Enclosing the natural occupation numbers of HSiAs

HSiAs is linear, in the order H–Si–As along z. It has Si–H = 1.49 Å and Si–As = 2.06 Å. Ĥ is the Coulomb Hamiltonian of 10 electrons (38 more are frozen) in 9 orbitals: 10σ² 11σ² 12σ² 5π⁴ of Hartree–Fock (RHF) in cc-pVDZ, and the 4 virtual combinations closest to the STO-3G space. Its rounded integrals define a finite-basis problem, not the continuum one. Energies are in mEh, with totals counted from E(RHF) = −2523.616 Eh. The Fock levels are 10σ −795 (60% on As), 11σ −636 (42% on Si), 12σ −418 (61% on As), 5π −309 (61% on As), 6π 138 (61% on Si), 13σ 180 and 14σ 626 (57% on Si). Percentages are uncertified weights of orbitals on atoms and, below, of vectors in excitations i → a of the RHF determinant (only the largest are listed).

ψ is the lowest of 1436 ¹A₁ states (in C₂v), and n₁ ≥ … ≥ n₉ are the eigenvalues of its spin-summed one-electron density matrix. Given sharp floors L under its energy and β under the next level, bound them from the energies E and occupations of trial states φ: configuration interaction truncated by excitation rank. Bounds are rounded outwards. Widths are taken from the printed bounds; other table entries, intermediate steps and diagnostics use unrounded values.

As an exception, sums of occupations come from their rounded bounds. The margin (±) from Weyl's inequality is rounded up.

The second ¹A₁ level (92% 5π → 6π), rounded down, is β = 119. A verified Cholesky factorization of Ĥ − β plus a rank-one term proves that only ψ lies below it (this step needs the whole matrix, and is not timed below). A converged Temple bound gives L ≈ −95.3732. By Eckart, the angle between φ and ψ has sin²θ ≤ (E − L)/(β − L). Half of any orbital's occupation is a probability, sin²α, and no measurement separates two states by more than their angle, so α moves by at most θ. By min–max this holds for each n_k.

CISDTQ lies 0.45114 above L, so θ ≤ arcsin √(0.45114/214.373) ≈ 0.04590. Its n₆ = 0.0724 has α = 0.1914, so ψ's lies between 2 sin²(0.1914 − θ) and 2 sin²(0.1914 + θ), in [0.042, 0.111]. Its n₅ = 1.9313 has α = 1.3844, so ψ's lies between 2 sin²(1.3844 − θ) and 2 sin²(1.3844 + θ), in [1.893, 1.961]. Weyl's inequality with the trace distance gives only n₆ = 0.0724 ± 0.0918, which does not even prove it positive. The last column divides by the uncertified true n₆ = 0.0741.
φ | dimension | ms to find φ | E − L | θ ≤ | true θ (uncertified) | n₅ of φ | of ψ | n₆ of φ | of ψ | width/n₆
RHF | 1 | <0.1 | 95.4 | 0.731 | 0.33 | 2 | [1.110, 2] | 0 | [0, 0.890] | 12
CISD | 78 | 1 | 8.84 | 0.205 | 0.082 | 1.9483 | [1.743, 2] | 0.0544 | [0, 0.262] | 3.5
CISDT | 298 | 8 | 7.30 | 0.186 | 0.076 | 1.9463 | [1.764, 2] | 0.0572 | [0, 0.243] | 3.3
CISDTQ | 751 | 76 | 0.451 | 0.0459 | 0.015 | 1.9313 | [1.893, 1.961] | 0.0724 | [0.042, 0.111] | 0.93
CISDTQ5 | 1163 | 250 | 0.186 | 0.0295 | 0.0092 | 1.9303 | [1.907, 1.951] | 0.0734 | [0.052, 0.098] | 0.62
CISDTQ56 | 1380 | 490 | 0.00468 | 0.00468 | 0.0012 | 1.9296 | [1.9261, 1.9331] | 0.0741 | [0.0705, 0.0777] | 0.097

With CISDTQ56's θ ≤ 0.00468:
occupation | φ's natural orbital | in φ | α | in ψ
n₁ | 80% 10σ | 1.9940 | 1.5162 | [1.9929, 1.9951]
n₂ | 87% 11σ | 1.9726 | 1.4536 | [1.9704, 1.9748]
n₃ | 92% 12σ | 1.9566 | 1.4230 | [1.9538, 1.9593]
n₄, n₅ | 100% 5π | 1.9296 | 1.3821 | [1.9261, 1.9331]
n₆, n₇ | 100% 6π | 0.0741 | 0.1936 | [0.0705, 0.0777]
n₈ | 100% 13σ | 0.0542 | 0.1653 | [0.0511, 0.0573]
n₉ | 100% 14σ | 0.0151 | 0.0871 | [0.0135, 0.0168]

The weak occupations, from n₆ on, add up to [0.205, 0.230], while 10 less the others gives [0.204, 0.231]. Between 0.02 and 1.98, a common rule for choosing active orbitals, lie n₂ to n₈, and provably no others. Lowering L by 0.1 would widen n₆ to [0.058, 0.092], by 1 to [0.031, 0.135] and by 10 to [0, 0.313].

Varying Si–As, with new orbitals, CISDTQ56 gives:
Si–As | E − L | β − L | θ ≤ | n₅ of φ | of ψ | n₆ of φ | of ψ
1.80 Å | 0.00146 | 267 | 0.00235 | 1.9508 (5π) | [1.9493, 1.9523] | 0.0529 (6π) | [0.0514, 0.0545]
2.06 Å | 0.00468 | 214 | 0.00468 | 1.9296 (5π) | [1.9261, 1.9331] | 0.0741 (6π) | [0.0705, 0.0777]
2.40 Å | 0.0153 | 161 | 0.00976 | 1.8951 (5π) | [1.886, 1.904] | 0.1089 (6π) | [0.100, 0.118]
2.80 Å | 0.0267 | 111 | 0.0155 | 1.8534 (5π) | [1.836, 1.870] | 0.1515 (6π) | [0.135, 0.169]
3.30 Å | 0.0215 | 69 | 0.0177 | 1.8138 (5π) | [1.792, 1.834] | 0.1910 (6π) | [0.170, 0.213]

So n₆ rises at each step from 1.80 Å to 3.30 Å.